Two-electron density-matrix bounds for HSiO⁺ with O–Si–H at 105°, (8e, 8o)

The model geometry is linear, with these bond lengths in Å: Si–O 1.50; Si–H 1.49. From there the angle O–Si–H is set to 105°. H is the Coulomb Hamiltonian of 8 electrons in the 8 natural orbitals of a ¹A′ CASSCF/cc-pVDZ solution, with 7 inner orbitals (6 a′, 1 a″) kept full. This finite model is defined by its integrals in double precision, and its lower bounds say nothing about the continuum.

Orbitals (Cs labels; main atomic weights):
1 (a′): σ(Si–O); O 2p 62%, Si 3s 22%
2 (a″): π(Si–O); O 2p 80%, Si 3p 18%
3 (a′): σ(Si–H); H 1s 38%, Si 3p 24%, Si 3s 20%
4 (a′): in-plane π(Si–O); O 2p 62%, Si 3p 24%
5 (a′): in-plane π*(Si–O); O 2p 34%, Si 3p 32%, Si 3s 20%
6 (a″): π*(Si–O); Si 3p 64%, O 2p 17%, non-valence 19%
7 (a′): σ*(Si–O, Si–H); Si 3p 28%, H 1s 21%, Si 3s 20%, non-valence 20%
8 (a′): σ*(Si–O, Si–H); Si 3p 54%, H 1s 18%, non-valence 17%

The determinant Φ with occupations |22220000⟩ lies at −363.9363 hartree. E is H's lowest singlet eigenvalue, in millihartree (mEh) from there, and −E will be called the correlation energy. How closely does each positivity condition bound E, and what does it forbid?

Energy bounds are rounded outwards (lower ones down, upper ones up). The gaps and percentages that follow come from the printed numbers, and are rounded down where marked ≥.

⟨H⟩ is linear in the one- and two-electron density matrices (the moments), so its minimum under conditions that every state obeys is a lower bound, here certified in interval arithmetic. The minimizing moments are called the optimum. With annihilators a, occupations n = a†a and their total N, ⟨B†B⟩ ≥ 0 for any linear combination B of monomials aa (D), a†a† (Q) or a†a (G). For aaa (T1) or a†aa (T2), the three-electron terms cancel in ⟨B†B + BB†⟩ ≥ 0. The moments are spin-invariant, and obey the sum rules ⟨X(N − 8)⟩ = ⟨XS_z⟩ = 0 for X = 1 or a†a. So the 8 electrons form 10 singlet and 18 triplet pairs, as do the 8 holes. The 616 distinct moments fill blocks of these sizes.
operators | A′ | A″
D, Q, spin 0 | 24 | 12
D, Q, spin 1 | 16 | 12
G, spin 0 | 40 | 24
G, spin 1 | 40 | 24
T1, spin 1/2 | 94 | 74
T1, spin 3/2 | 26 | 30
T2, spin 1/2 | 288 | 224
T2, spin 3/2 | 120 | 104

H couples Φ by V = 167 mEh to a function with occupations |22202000⟩ that lies Δ = 525 above it, so those two alone reach about Δ/2 − √(V² + Δ²/4) = −49. Full CI (924 ¹A′ functions) gives a state Ψ with the leading weights |22220000⟩ 0.881, |22202000⟩ 0.037, |21211100⟩ 0.017, |20220200⟩ 0.0095, |22022000⟩ 0.0077, |22021001⟩ 0.0052 and occupations 1.978, 1.946, 1.944, 1.883, 0.140, 0.054, 0.028, 0.027. Ψ proves E ≤ −171.446 and is numerically exact, so a lower bound's gap to that is its own slack. Among cheaper upper bounds, CISD (87 functions) gives −154.4, CISDT (299 functions) gives −157.2 and CISDTQ (625 functions) gives −170.57.

In the ladder, Pauli caps each spin orbital at one electron. An eigenvalue is the least value of a condition's mean square over B with coefficients of norm 1, and the last column has those below −10⁻⁵ of the next two conditions, at each optimum.
conditions | E ≥ | gap | gap over −E | seconds | eigenvalues
D | −5300 | 5128.554 | 2991% | 0.3 | Q −3.0, G −12
D+Pauli | −4216 | 4044.554 | 2359% | 0.3 | Q −1.0, G −6.0
DQ | −1071 | 899.554 | 525% | 0.3 | G −1.6, T1 −0.39
DG | −198.7 | 27.254 | 16% | 0.4 | Q −0.074, T1 −0.073
DQG | −190.03 | 18.584 | 11% | 0.5 | T1 −0.014, T2 −0.018
DQG+T1 | −179.36 | 7.914 | 4.6% | 1.0 | T2 −0.0051
DQG+T2 | −172.652 | 1.206 | 0.70% | 5.8 | –
DQG+T1+T2 | −172.652 | 1.206 | 0.70% | 6.7 | –

D alone lets orbital 3 [σ(Si–H)] hold 3.89 electrons, and Pauli closes 21% of the D gap.

The D+Pauli optimum violates Q, for example on orbital 5 [in-plane π*(Si–O)]. For B = a†₅↑a†₅↓, B†B = (1−n₅↑)(1−n₅↓) = 1 − n₅↑ − n₅↓ + n₅↑n₅↓ has the mean 0.910 in Ψ, but −0.841 in that optimum. In all, Q closes 78% of the D+Pauli gap. Imposing this inequality alone gives E ≥ −4205, or 0.3% of the gain from Q.

The DQ optimum violates G, for example on orbital 6 [π*(Si–O)]. For B = a†₆↑a₆↓, B†B = (1−n₆↑)n₆↓ = n₆↓ − n₆↑n₆↓ has the mean 0.014 in Ψ, but −0.096 in that optimum. In all, G closes 98% of the DQ gap. Imposing this inequality alone gives E ≥ −1069, or 0.2% of the gain from G.

The DG optimum violates Q, for example on orbitals 2 [π(Si–O)], 4 [in-plane π(Si–O)] and 5 [in-plane π*(Si–O)]. Take B₁ = a†₅↑a†₅↓, B₂ = a†₄↑a†₄↓ and B₃ = a†₂↑a†₂↓.
rounded mean of | Ψ | DG
B₁†B₁ = (1−n₅↑)(1−n₅↓) = 1 − n₅↑ − n₅↓ + n₅↑n₅↓ | 0.910 | 0.874
B₂†B₂ = (1−n₄↑)(1−n₄↓) = 1 − n₄↑ − n₄↓ + n₄↑n₄↓ | 0.044 | 0.047
B₃†B₃ = (1−n₂↑)(1−n₂↓) = 1 − n₂↑ − n₂↓ + n₂↑n₂↓ | 0.013 | −0.002
B₁†B₂ = a₅↓a₅↑a†₄↑a†₄↓ = a†₄↑a†₄↓a₅↓a₅↑ | −0.190 | −0.226
B₁†B₃ = a₅↓a₅↑a†₂↑a†₂↓ = a†₂↑a†₂↓a₅↓a₅↑ | −0.021 | −0.043
B₂†B₃ = a₄↓a₄↑a†₂↑a†₂↓ = a†₂↑a†₂↓a₄↓a₄↑ | 0.006 | −0.021
The last column's −0.002 for B₃ is already impossible, and the cross terms make it worse. For B = B₁ + 3B₂ + 3B₃, ⟨B†B⟩ = 0.874 + 9×0.047 − 9×0.002 − 6×0.226 − 6×0.043 − 18×0.021 = −0.713, against 0.265 in Ψ. In all, Q closes 32% of the DG gap. Imposing this 3×3 block alone gives E ≥ −197.4, or 15% of the gain from Q. All of Q on these 3 orbitals gives E ≥ −197.2, or 17% of that gain.

The DQG optimum violates T1, for example on orbitals 2 [π(Si–O)] and 6 [π*(Si–O)]. For B = a₆↑a₂↓a₂↑ (braces are anticommutators), {B†, B} = n₂↑n₂↓n₆↑ + (1−n₂↑)(1−n₂↓)(1−n₆↑) = 1 − n₂↑ − n₂↓ − n₆↑ + n₂↑n₂↓ + n₂↑n₆↑ + n₂↓n₆↑ has the mean 0.001 in Ψ, but −0.004 in that optimum. In all, T1 closes 57% of the DQG gap. Imposing this inequality alone gives E ≥ −189.86, or 1.6% of the gain from T1. All of T1 on these 2 orbitals gives E ≥ −189.85, or 1.7% of that gain.

The DQG optimum violates T2, for example on orbitals 2 [π(Si–O)], 5 [in-plane π*(Si–O)] and 6 [π*(Si–O)]. For B = a†₅↓a₆↑a₂↑, {B†, B} = n₂↑(1−n₅↓)n₆↑ + (1−n₂↑)n₅↓(1−n₆↑) = n₅↓ − n₂↑n₅↓ + n₂↑n₆↑ − n₅↓n₆↑ has the mean 0.0016 in Ψ, but −0.0019 in that optimum. In all, T2 closes 94% of the DQG gap. Imposing this inequality alone gains next to nothing. All of T2 on these 3 orbitals gives E ≥ −189.97, or 0.3% of the gain from T2.

The DQG+T1 optimum violates T2, for example on orbitals 1 [σ(Si–O)], 2 [π(Si–O)], 3 [σ(Si–H)], 4 [in-plane π(Si–O)] and 6 [π*(Si–O)]. Take B₁ = a†₄↓a₄↑a₂↑, B₂ = a†₁↓a₃↑a₂↑, B₃ = a†₁↓a₂↑a₁↑ and B₄ = a†₆↓a₆↑a₂↑.
rounded mean of | Ψ | DQG+T1
{B₁†, B₁} = n₂↑n₄↑(1−n₄↓) + (1−n₂↑)(1−n₄↑)n₄↓ = n₄↓ + n₂↑n₄↑ − n₂↑n₄↓ − n₄↑n₄↓ | 0.00894 | 0.00784
{B₂†, B₂} = (1−n₁↓)n₂↑n₃↑ + n₁↓(1−n₂↑)(1−n₃↑) | 0.00722 | 0.00779
{B₃†, B₃} = n₁↑(1−n₁↓)n₂↑ + (1−n₁↑)n₁↓(1−n₂↑) | 0.00606 | 0.00537
{B₄†, B₄} = n₂↑n₆↑(1−n₆↓) + (1−n₂↑)(1−n₆↑)n₆↓ | 0.00327 | 0.00352
{B₁†, B₂} = [n₂↑ + (1−n₂↑)]a†₁↓a†₄↑a₄↓a₃↑ = a†₁↓a†₄↑a₄↓a₃↑ | 0.00078 | 0.00120
{B₁†, B₃} = −[n₂↑ + (1−n₂↑)]a†₁↓a†₄↑a₄↓a₁↑ = −a†₁↓a†₄↑a₄↓a₁↑ | 0.00144 | 0.00190
{B₁†, B₄} = [n₂↑ + (1−n₂↑)]a†₄↑a†₆↓a₆↑a₄↓ = a†₄↑a†₆↓a₆↑a₄↓ | 0.00299 | 0.00412
{B₂†, B₃} = −[(1−n₁↓)n₂↑ − n₁↓(1−n₂↑)]a†₃↑a₁↑ = (n₁↓ − n₂↑)a†₃↑a₁↑ | −0.00014 | −0.00139
{B₂†, B₄} = [n₂↑ + (1−n₂↑)]a†₃↑a†₆↓a₆↑a₁↓ = a†₃↑a†₆↓a₆↑a₁↓ | −0.00058 | −0.00080
{B₃†, B₄} = −[n₂↑ + (1−n₂↑)]a†₁↑a†₆↓a₆↑a₁↓ = −a†₁↑a†₆↓a₆↑a₁↓ | −0.00100 | −0.00145
For B = 2B₁ − B₂ − 2B₃ − 3B₄, the last column gives ⟨B†B + BB†⟩ = 4×0.00784 + 0.00779 + 4×0.00537 + 9×0.00352 − 4×0.00120 − 8×0.00190 − 12×0.00412 − 4×0.00139 − 6×0.00080 − 12×0.00145 = −0.00489, against 0.03009 in Ψ. In all, T2 closes 85% of the DQG+T1 gap. Imposing this 4×4 block alone gives E ≥ −179.34, or 0.3% of the gain from T2. All of T2 on these 5 orbitals gives E ≥ −179.31, or 0.7% of that gain.

The optima's moments, here and above, are uncertified. In this selection, n with no arrow counts both spins, and S is an orbital's spin.
rounded mean of | Ψ | DQG+T1+T2 | DQG+T1 | DQG | DQ
n₁ | 1.978 | 1.977 | 1.975 | 1.972 | 1.526
n₂ | 1.946 | 1.943 | 1.937 | 1.927 | 1.429
n₃ | 1.944 | 1.944 | 1.939 | 1.935 | 1.306
n₄ | 1.883 | 1.881 | 1.871 | 1.859 | 1.477
n₅ | 0.140 | 0.142 | 0.158 | 0.179 | 0.850
n₆ | 0.054 | 0.056 | 0.060 | 0.061 | 0.519
n₇ | 0.028 | 0.029 | 0.031 | 0.034 | 0.462
n₈ | 0.027 | 0.027 | 0.029 | 0.033 | 0.430
a†₅↑a†₅↓a₄↓a₄↑ | −0.190 | −0.191 | −0.201 | −0.213 | −0.215
a†₆↑a†₆↓a₂↓a₂↑ | −0.104 | −0.107 | −0.111 | −0.109 | −0.240
a†₅↑a†₅↓a₃↓a₃↑ | −0.086 | −0.086 | −0.084 | −0.085 | −0.152
S₂·S₆ | −0.017 | −0.016 | −0.018 | −0.017 | −0.106
S₄·S₅ | −0.015 | −0.014 | −0.014 | −0.014 | 0.018

So −172.652 ≤ E ≤ −171.446. CISD provably holds at least 154.4/190.03 ≥ 81.2% of the correlation energy by DQG, and 154.4/172.652 ≥ 89.4% by DQG+T1+T2.